Quenched free energy of a disordered hard-core gas on a ladder

No two neighbouring sites of an infinite two-leg ladder may both be occupied. A step adds a rung, with weight u for a particle on the first leg, v for one on the second, or w if it is empty. Steps are independently of type A with v = 1 or B with v = 3, equally likely, and u = 2 and w = 2 throughout. Bound γ = lim ⟨ln Z⟩/N = −βf per step.

Bounds are rounded outwards (lower ones down, upper ones up), and the gaps between them come from the printed numbers.

The state is the last rung, 00, 10 or 01. From the old state (row) to the new (column), the transfer matrices are A = [2 2 1; 2 0 1; 2 2 0] and B = [2 2 3; 2 0 3; 2 2 0].

By Jensen, averaging Z itself bounds γ from above: (1/2)A + (1/2)B = [2 2 2; 2 0 2; 2 2 0] has the characteristic polynomial λ³ − 2λ² − 12λ − 8 and top eigenvalue 2 + 2√2 ≈ 4.8284, so γ ≤ 1.5746. Multiplying each type's matrix by some c > 0 only adds ⟨ln c⟩ to γ, but can improve this annealed bound (Morita). Annealing shifts the types' frequencies to 0.4375 and 0.5625, and c = (9, 7) counters that. It gives [16 16 15; 16 0 15; 16 16 0], with eigenvalue 38.0168, and subtracting (1/2) ln 9 + (1/2) ln 7 leaves γ ≤ 1.5665. Such weights on runs of 2, 3 and 4 steps give 1.566324, 1.5663068 and 1.5663044. From below, ln Z is convex in the entries' logarithms, so each entry may be replaced by its geometric mean: [2 2 1.732; 2 0 1.732; 2 2 0] has eigenvalue 4.6625, and γ ≥ 1.5395.

End the product of matrices with the column e = (3, 2, 2), which doesn't change γ. A step M after the k steps W multiplies Z by a weighted mean of the ratios of WMe's components to We's, whatever came earlier. So the mean logarithms of the least and greatest ratio bound γ.
k = 0: Ae = (12, 8, 10): 4 to 5; Be = (16, 12, 10): 5 to 6. So (1/2) ln 4 + (1/2) ln 5 ≤ γ ≤ (1/2) ln 5 + (1/2) ln 6, or 1.497 ≤ γ ≤ 1.701.
k = 1: AAe = (50, 34, 40): 4 to 17/4; ABe = (66, 42, 56): 21/4 to 28/5; BAe = (70, 54, 40): 4 to 9/2; BBe = (86, 62, 56): 31/6 to 28/5. So (1/2) ln 4 + (1/4) ln(21/4) + (1/4) ln(31/6) ≤ γ ≤ (1/4) ln(17/4) + (1/2) ln(28/5) + (1/4) ln(9/2), or 1.518 ≤ γ ≤ 1.600.
k = 2: AAAe = (208, 140, 168): 70/17 to 21/5; AABe = (272, 188, 216): 27/5 to 94/17; ABAe = (288, 180, 248): 30/7 to 31/7; ABBe = (352, 228, 296): 37/7 to 38/7; BAAe = (288, 220, 168): 110/27 to 21/5; BABe = (384, 300, 216): 27/5 to 50/9; BBAe = (368, 260, 248): 130/31 to 31/7; BBBe = (464, 340, 296): 37/7 to 170/31. So 1.551 ≤ γ ≤ 1.584.
k = 3: AAAAe = (864, 584, 696): 29/7 to 146/35; AAABe = (1136, 760, 920): 38/7 to 115/21; AABAe = (1184, 824, 936): 13/3 to 206/47; AABBe = (1456, 1000, 1160): 250/47 to 145/27; ABAAe = (1184, 744, 1016): 127/31 to 62/15; ABABe = (1584, 984, 1368): 82/15 to 171/31; ABBAe = (1504, 984, 1256): 157/37 to 82/19; ABBBe = (1904, 1224, 1608): 102/19 to 201/37; BAAAe = (1200, 920, 696): 29/7 to 46/11; BAABe = (1568, 1192, 920): 298/55 to 115/21; BABAe = (1680, 1320, 936): 13/3 to 22/5; BABBe = (2048, 1592, 1160): 398/75 to 145/27; BBAAe = (1520, 1080, 1016): 127/31 to 54/13; BBABe = (2016, 1416, 1368): 354/65 to 171/31; BBBAe = (2000, 1480, 1256): 157/37 to 74/17; BBBBe = (2496, 1816, 1608): 454/85 to 201/37. So 1.559 ≤ γ ≤ 1.573.

Gaps are relative to the plain annealed bound's excess over the last row's midpoint, 0.0083.
k | sequences | γ ≥ | γ ≤ | gap | time
3 | 16 | 1.559 | 1.573 | 169% | <0.01 s
4 | 32 | 1.5638 | 1.5688 | 60% | <0.01 s
5 | 64 | 1.5653 | 1.5673 | 24% | <0.01 s
6 | 128 | 1.56592 | 1.56669 | 9.3% | <0.01 s
7 | 256 | 1.56615 | 1.56646 | 3.7% | <0.01 s
8 | 512 | 1.56624 | 1.56637 | 1.6% | <0.01 s
10 | 2,048 | 1.566294 | 1.566314 | 0.24% | 0.01 s
12 | 8,192 | 1.5663024 | 1.5663054 | 0.036% | 0.05 s
14 | 32,768 | 1.56630370 | 1.56630416 | 0.0055% | 0.2 s

The periodic chain AB = [10 6 12; 6 6 6; 8 4 12] grows at 1.5911 per step, above γ. Long pure stretches, with eigenvalues 4.1563 and 5.3850, give 1.5541, below γ.